Temple's bound by hand for the lowest Pᵉ level of charges −2, −1, +4 with masses 8, 1, ∞

Particles 1, 2 and 3 have charges −2, −1, +4 and masses 8, 1, ∞, and move in continuous space. With ħ = 1,
H = p₁²/16 + p₂²/2 − 8/r₁ − 4/r₂ + 2/r₁₂,
where r₁ and r₂ are measured from particle 3.
The Pᵉ sector has L = 1 and even parity. It has no s orbitals, so its continuum starts at E∞ = −64, the 2p energy of the pair (1, 3). Enclose its lowest level E₁ with a single exponential, relative to the binding energy B = E∞ − E₁.

Bounds are rounded outwards (lower ones down, upper ones up). Gaps and the final percentages come from the printed numbers.

The next level. Removing the positive term 2/r₁₂ lowers the first levels to −66 (2p2p), −584/9 (2p3p), −64.5 (2p4p) and −64.32 (2p5p). On 2p2p, 2p3p and 2p4p, r₁₂ has the matrix D ≈ [1.253, −0.4417, −0.1847; −0.4417, 3.126, −0.9399; −0.1847, −0.9399, 5.751], and by Cauchy–Schwarz 1/r₁₂ is at least the operator that is D⁻¹ on them and 0 elsewhere (Bazley's projection). Adding 2D⁻¹ to their energies gives [−64.29374, 0.27088, 0.09907; 0.27088, −64.17303, 0.12569; 0.09907, 0.12569, −64.12851], with eigenvalues −64.5109, −64.2240 and −63.8604. 2p5p and the higher states stay put, so, rounding down, E₂ ≥ −64.32. With no level in between, (H − E₁)(H + 64.32) ≥ 0, which is Temple's E₁ ≥ ⟨H⟩ − σ²/(−64.32 − ⟨H⟩) for a state with ⟨H⟩ < −64.32 and variance σ².

An uncorrelated function. Take φ = A exp(−32r₁ − r₂), with wⱼ = xⱼ + iyⱼ, A = w₁z₂ − z₁w₂ and θᵢ the angle at particle i:
Hφ/φ = −64.5 − 2/r₂ + 2/r₁₂.
Here ⟨1/r₂⟩ = 0.5 and ⟨1/r₁₂⟩ ≈ 0.4995143, so ⟨H⟩ ≈ −64.50000 − 1.00000 + 0.99903 = −64.50097, which rounds up to −64.5009. Also ⟨1/r₁₂²⟩ ≈ 0.3323754, ⟨1/r₂²⟩ = 1/3 and ⟨1/(r₂r₁₂)⟩ ≈ 0.3324404. The covariances of 1/r₂ and 1/r₁₂ are
[0.0833333, 0.0826833; 0.0826833, 0.0828609].
Weighted by the coefficients in Hφ/φ, the diagonal gives 0.333333 + 0.331444 and the cross terms −0.661466, so σ² ≈ 0.003311. Subtracting 0.003311/0.1809 gives −64.5193 ≤ E₁ ≤ −64.5009.

For scale, a separate calculation with 111 Hylleraas terms gives −64.50103199 ≤ E₁ ≤ −64.50103100, whose upper end gives B ≈ 0.501. These are several choices of exp(−αr₁ − βr₂ + γr₁₂), some tuned on a coarse grid:
choice | α, β, γ | E₁ ≤ | σ² | E₁ ≥ | gap/B
hydrogenic | 32, 2, 0 | −64.0076 | 1.30 | none, as ⟨H⟩ > −64.32 | –
tuned for ⟨H⟩ at γ = 0 | 32, 1, 0 | −64.5009 | 0.003311 | −64.5193 | 0.037
tuned for Temple at γ = 0 | 32, 1, 0 | −64.5009 | 0.003311 | −64.5193 | 0.037
tuned for ⟨H⟩ | 32, 1, 0 | −64.5009 | 0.003311 | −64.5193 | 0.037
tuned for Temple | 32, 1, 0 | −64.5009 | 0.003311 | −64.5193 | 0.037
exact cusps | 32, 2, 8/9 | −64.4468 | 2.517 | −84.3 | 40

One more term, ψ = (1 + t f) A exp(−32r₁ − r₂), with t chosen for the lower bound:
f | t | E₁ ≤ | σ² | E₁ ≥ | gap/B
r₁₂ | 0.014 | −64.5008 | 0.00268 | −64.5157 | 0.030
r₁₂² | 0.0015 | −64.5009 | 0.00310 | −64.5181 | 0.034
r₁r₂ cos θ₃ | −0.0026 | −64.5009 | 0.00315 | −64.5184 | 0.035
r₂² | 0.0088 | −64.49985 | 0.00332 | −64.5184 | 0.037
(r₁₂ − r₂) | 0.014 | −64.500986 | 0.00270 | −64.5160 | 0.030
The table leaves out f = (r₁ − r₂)², r₁r₂, r₁ and r₂, each of which removes under 3% of the lower bound's error. For f = r₁₂, in Lehmann's form, E₁ ≥ −64.32 + ‖(H + 64.32)ψ‖²/⟨ψ|H + 64.32|ψ⟩ ≈ −64.32 − (0.03606 + 0.08285t + 3.539t²)/(0.1810 + 0.9044t + 0.7932t²), which at t = 0.014 is at least −64.5157.

Measured from −64.50103100, that function's upper bound is 0.046% of B higher and its lower bound 2.9% lower, against 300% without repulsion. Bazley's small matrix itself gives E₁ ≥ −64.511, which is 2.0% lower, and so beats every Temple bound from these one- and two-term functions.